A ladder of bounds on the lowest ¹A₁′, ³A₂″ and ¹A₂″ levels of He₂H₃⁵⁺ (trigonal bipyramid, R = 1 bohr)

Two electrons move in the continuum around fixed nuclei: He(1) and He(2) are the poles of a trigonal bipyramid with every edge R, and H(1), H(2) and H(3) go round its equator, where R = 1. In atomic units Ĥ = h₁ + h₂ + 1/r₁₂, with h = −∇²/2 − 2/r_He(1) − 2/r_He(2) − 1/r_H(1) − 1/r_H(2) − 1/r_H(3). Energies omit the nuclear repulsion, 3·1/1 + 6·2/1 + 4/1.633 ≈ 17.449. The point group is D3h, with He(1) at (0, 0, 0.82) and H(1) at (0.58, 0, 0) and the others placed by symmetry. In each of the sectors ¹A₁′ (totally symmetric), ³A₂″ (transforming like z) and ¹A₂″, the levels are E₀ ≤ E₁ ≤ …, with each multiplet counted once. Enclose E₀.

Bounds are rounded outwards (lower ones and ρ down, upper ones up). Percentage gaps come from the printed numbers.

The simplest bound unites the centres. With the hydrogen-like g_A = −∇²/2 − 7/r_A, h = (2/7)g_He(1) + (2/7)g_He(2) + (1/7)g_H(1) + (1/7)g_H(2) + (1/7)g_H(3), so dropping the repulsion and filling each g's shells gives at least −49 for singlets (1s²) and −30.625 for triplets (1s 2s). The states of h below −1.21 are counted by the eigenvalues above 1 of its Birman–Schwinger kernel. Expanding that in 1925 Sturmians, with a bound on the rest, shows that eigenvalue number 30 is at most 0.956, so there are only 29: 6×a₁′ + 4×a₂″ + 6×e′ + 3×e″ + a₂′. Gaussian orbitals |i⟩ approximate those, and 2×a₁′ + 2×a₂″ + e″ + e′ more allow for correlation. Bounds on their residuals prove h ≥ Σ eᵢ|i⟩⟨i| − 1.21(1 − P), where P projects on all 37. These are the main ones used below, with their radius about the centre of charge, their mean inverse distance from each kind of centre (which shows where they sit) and their e:

orbital | √⟨r²⟩ | ⟨1/r_He(1)⟩ | ⟨1/r_H(1)⟩ | e
1a₁′ | 0.806 | 1.31 | 1.33 | −7.133
1a₂″ | 1.04 | 1.56 | 0.98 | −5.601
2a₁′ | 1.33 | 1.15 | 0.95 | −3.532
3a₁′ | 1.8 | 0.70 | 0.69 | −2.998
2a₂″ | 2.3 | 0.64 | 0.53 | −2.416
3a₂″ | 2.5 | 0.52 | 0.49 | −1.639

¹A₁′ has 8·9/2 (a₁′⊗a₁′) + 6·7/2 (a₂″⊗a₂″) + 7·8/2 (e′⊗e′) + 4·5/2 (e″⊗e″) + 1·2/2 (a₂′⊗a₂′) = 96 configurations. ³A₂″ has 8·6 (a₁′⊗a₂″) + 7·4 (e′⊗e″) = 76 configurations. ¹A₂″ has 8·6 (a₁′⊗a₂″) + 7·4 (e′⊗e″) = 76 configurations. Without repulsion a configuration has its bare energy, the sum of its e. A state with an electron outside P is only known to lie above −7.133 − 1.21 = −8.343, a ceiling on every bound from these orbitals. Bazley's projection restores part of the repulsion: by Cauchy–Schwarz, 1/r₁₂ is at least the operator that is (Q r₁₂ Q)⁻¹ on a set Q of configurations and 0 elsewhere, so that replacement lowers every level.

Alone in Q, a configuration is lifted by 1/⟨r₁₂⟩, which is less than its true ⟨1/r₁₂⟩, while the others stay at their bare energies. The lowest few are:

sector | configuration | bare | ⟨r₁₂⟩ | bare + 1/⟨r₁₂⟩ | ⟨1/r₁₂⟩
¹A₁′ | (1a₁′)² | −7.133 − 7.133 = −14.266 | 1.044 | −13.31 | 1.24
¹A₁′ | (1a₂″)² | −5.601 − 5.601 = −11.202 | 1.309 | −10.44 | 1.12
¹A₁′ | 1a₁′ 2a₁′ | −7.133 − 3.532 = −10.665 | 1.381 | −9.94 | 1.05
¹A₁′ | 1a₁′ 3a₁′ | −7.133 − 2.998 = −10.131 | 1.814 | −9.58 | 0.731
³A₂″ | 1a₁′ 1a₂″ | −7.133 − 5.601 = −12.734 | 1.459 | −12.05 | 0.776
³A₂″ | 1a₁′ 2a₂″ | −7.133 − 2.416 = −9.549 | 2.250 | −9.10 | 0.526
³A₂″ | 1a₂″ 2a₁′ | −5.601 − 3.532 = −9.133 | 1.786 | −8.57 | 0.700
³A₂″ | 1a₁′ 3a₂″ | −7.133 − 1.639 = −8.772 | 2.428 | −8.36 | 0.488
¹A₂″ | 1a₁′ 1a₂″ | −7.133 − 5.601 = −12.734 | 0.9476 | −11.68 | 1.39
¹A₂″ | 1a₁′ 2a₂″ | −7.133 − 2.416 = −9.549 | 2.237 | −9.10 | 0.590
¹A₂″ | 1a₂″ 2a₁′ | −5.601 − 3.532 = −9.133 | 1.232 | −8.32 | 1.16
¹A₂″ | 1a₁′ 3a₂″ | −7.133 − 1.639 = −8.772 | 2.425 | −8.36 | 0.501

With Q made of all configurations of the lowest orbitals (43 s in all), each sector's first two levels are bounded as follows:

orbitals | size of Q in ¹A₁′ | E₀ ≥ | E₁ ≥ | size of Q in ³A₂″ | E₀ ≥ | E₁ ≥ | size of Q in ¹A₂″ | E₀ ≥ | E₁ ≥
1 | 1 | −13.309 | −11.202 | 0 | −12.734 | −9.549 | 0 | −12.734 | −9.549
2 | 2 | −13.274 | −10.665 | 1 | −12.049 | −9.549 | 1 | −11.679 | −9.549
4 | 3 | −13.254 | −10.665 | 1 | −12.049 | −9.549 | 1 | −11.679 | −9.549
5 | 5 | −13.240 | −10.381 | 2 | −12.023 | −9.549 | 2 | −11.658 | −9.549
8 | 9 | −13.223 | −10.377 | 4 | −12.017 | −9.549 | 4 | −11.633 | −9.549
13 | 16 | −13.214 | −10.360 | 9 | −12.010 | −9.096 | 9 | −11.610 | −9.080
18 | 32 | −13.207 | −10.354 | 19 | −12.006 | −9.090 | 19 | −11.603 | −9.074
29 | 59 | −13.203 | −10.348 | 42 | −12.004 | −9.078 | 42 | −11.593 | −9.059
32 | 79 | −13.179 | −10.333 | 58 | −11.995 | −9.072 | 58 | −11.572 | −9.052
37 | 96 | −13.168 | −10.305 | 76 | −11.985 | −9.055 | 76 | −11.523 | −9.025

For a normalized ψ of K symmetrized correlated Gaussians, λ = ⟨Ĥ⟩ is an upper bound and r = (Ĥ − λ)ψ is the residual. If λ < ρ ≤ E₁, then (Ĥ − E₀)(Ĥ − ρ) ≥ 0, which gives Temple's E₀ ≥ λ − ‖r‖²/(ρ − λ). Even with half its kinetic energy, h is certified to stay above −9.1. So with T the electrons' kinetic energy and any s > 0, Ĥ + c ≥ (T + s)/2 for c = 18.2 + s/2. Dividing the product by Ĥ + c discounts the residual's short wavelengths, and gives the weighted bound E₀ ≥ λ − μ(ρ + c)/(ρ − λ) for a certified μ ≥ 2⟨r|(T + s)⁻¹|r⟩. Both norms are rounded up far enough to cover the rounding of λ.

¹A₁′ has ρ = −10.305, s = 2 and c = 19.2:

K | λ | ‖r‖² | μ | Temple's bound | weighted bound | seconds
1 | −12.814 | 9.33 | 0.569 | −16.54 | −14.832 | 0.2
2 | −12.987 | 7.90 | 0.272 | −15.94 | −13.890 | 0.3
4 | −13.072 | 5.29 | 0.0929 | −14.99 | −13.371 | 0.6
8 | −13.1040 | 2.94 | 0.0232 | −14.16 | −13.1778 | 1.4
16 | −13.1115 | 1.80 | 0.00556 | −13.753 | −13.1292 | 3.4
32 | −13.11337 | 0.905 | 0.000772 | −13.436 | −13.11582 | 11
64 | −13.113613 | 0.347 | 8.14×10⁻⁵ | −13.238 | −13.113871 | 41

In the last row ρ − λ = 2.808613, so the weighted bound subtracts 8.14×10⁻⁵·8.895/2.808613 ≤ 0.000258.

³A₂″ has ρ = −9.055, s = 5 and c = 20.7:

K | λ | ‖r‖² | μ | Temple's bound | weighted bound | seconds
1 | −11.559 | 13.2 | 0.630 | −16.84 | −14.489 | 0.1
2 | −11.861 | 10.5 | 0.213 | −15.61 | −12.745 | 0.2
4 | −11.939 | 6.83 | 0.0639 | −14.31 | −12.198 | 0.5
8 | −11.9620 | 4.11 | 0.0215 | −13.38 | −12.0482 | 1.0
16 | −11.9711 | 2.43 | 0.00378 | −12.805 | −11.9862 | 3.0
32 | −11.97256 | 0.772 | 0.000433 | −12.238 | −11.97429 | 11
64 | −11.972730 | 0.308 | 4.27×10⁻⁵ | −12.079 | −11.972901 | 42

In the last row ρ − λ = 2.917730, so the weighted bound subtracts 4.27×10⁻⁵·11.645/2.917730 ≤ 0.000171.

¹A₂″ has ρ = −9.025, s = 5 and c = 20.7:

K | λ | ‖r‖² | μ | Temple's bound | weighted bound | seconds
1 | −11.025 | 11.8 | 0.619 | −16.93 | −14.639 | 0.2
2 | −11.312 | 9.61 | 0.238 | −15.52 | −12.527 | 0.3
4 | −11.399 | 6.50 | 0.0872 | −14.14 | −11.828 | 0.6
8 | −11.427 | 4.58 | 0.0329 | −13.34 | −11.587 | 1.8
16 | −11.4406 | 2.18 | 0.00597 | −12.344 | −11.4695 | 5.0
32 | −11.44300 | 1.10 | 0.000891 | −11.898 | −11.44731 | 13
64 | −11.443320 | 0.426 | 8.98×10⁻⁵ | −11.620 | −11.443754 | 42

In the last row ρ − λ = 2.418320, so the weighted bound subtracts 8.98×10⁻⁵·11.675/2.418320 ≤ 0.000434.

Here are the lower bounds together. In brackets is each one's gap to the best upper bound, relative to the ionization energy (the ion's ground energy, from a separate trial function, less this level's upper bound: −7.132 + 13.113 = 5.981 for ¹A₁′, −7.132 + 11.972 = 4.840 for ³A₂″, −7.132 + 11.443 = 4.311 for ¹A₂″).

method | ¹A₁′ | ³A₂″ | ¹A₂″
united centres | −49 (600%) | −30.625 (385%) | −49 (871%)
bare | −14.266 (19%) | −12.734 (16%) | −12.734 (30%)
Bazley, one configuration | −13.309 (3.3%) | −12.049 (1.6%) | −11.679 (5.5%)
Bazley, 37 orbitals | −13.168 (0.91%) | −11.985 (0.25%) | −11.523 (1.8%)
Temple | −13.238 (2.1%) | −12.079 (2.2%) | −11.620 (4.1%)
weighted | −13.113871 (0.0043%) | −11.972901 (0.0035%) | −11.443754 (0.010%)
E₀ ∈ | [−13.113871, −13.113613] | [−11.972901, −11.972730] | [−11.443754, −11.443320]

³A₂″ − ¹A₁′ is in [1.140712, 1.141141], and the first row whose bound on ³A₂″ proves that order is "bare". ¹A₂″ − ¹A₁′ is in [1.669859, 1.670551], and the first row whose bound on ¹A₂″ proves that order is "bare". Adding at least 17.449 for the centres puts ¹A₁′ above 4.335, at least 8.335 above separated ground-state He⁺ + He⁺ + H⁺ + H⁺ + H⁺ (−2 − 2 = −4). Adding at least 17.449 for the centres puts ³A₂″ above 5.476, at least 9.476 above separated ground-state He⁺ + He⁺ + H⁺ + H⁺ + H⁺. The lowest triplet is ³A₂″, as the same methods give ³E′ ≥ −10.617, ³A₁′ ≥ −9.916, ³E″ ≥ −9.183 and at least −8.343 in every other sector. The last trial functions have these means, which are not bounds (Σ runs over the electrons, and equivalent centres are averaged):

state | kinetic energy | r₁₂ | 1/r₁₂ | Σ1/r_He(1) | Σ1/r_H(1)
¹A₁′ | 4.029 | 1.17 | 1.073 | 2.612 | 2.589
³A₂″ | 5.502 | 1.52 | 0.740 | 2.861 | 2.258
¹A₂″ | 5.079 | 1.08 | 1.193 | 2.707 | 2.296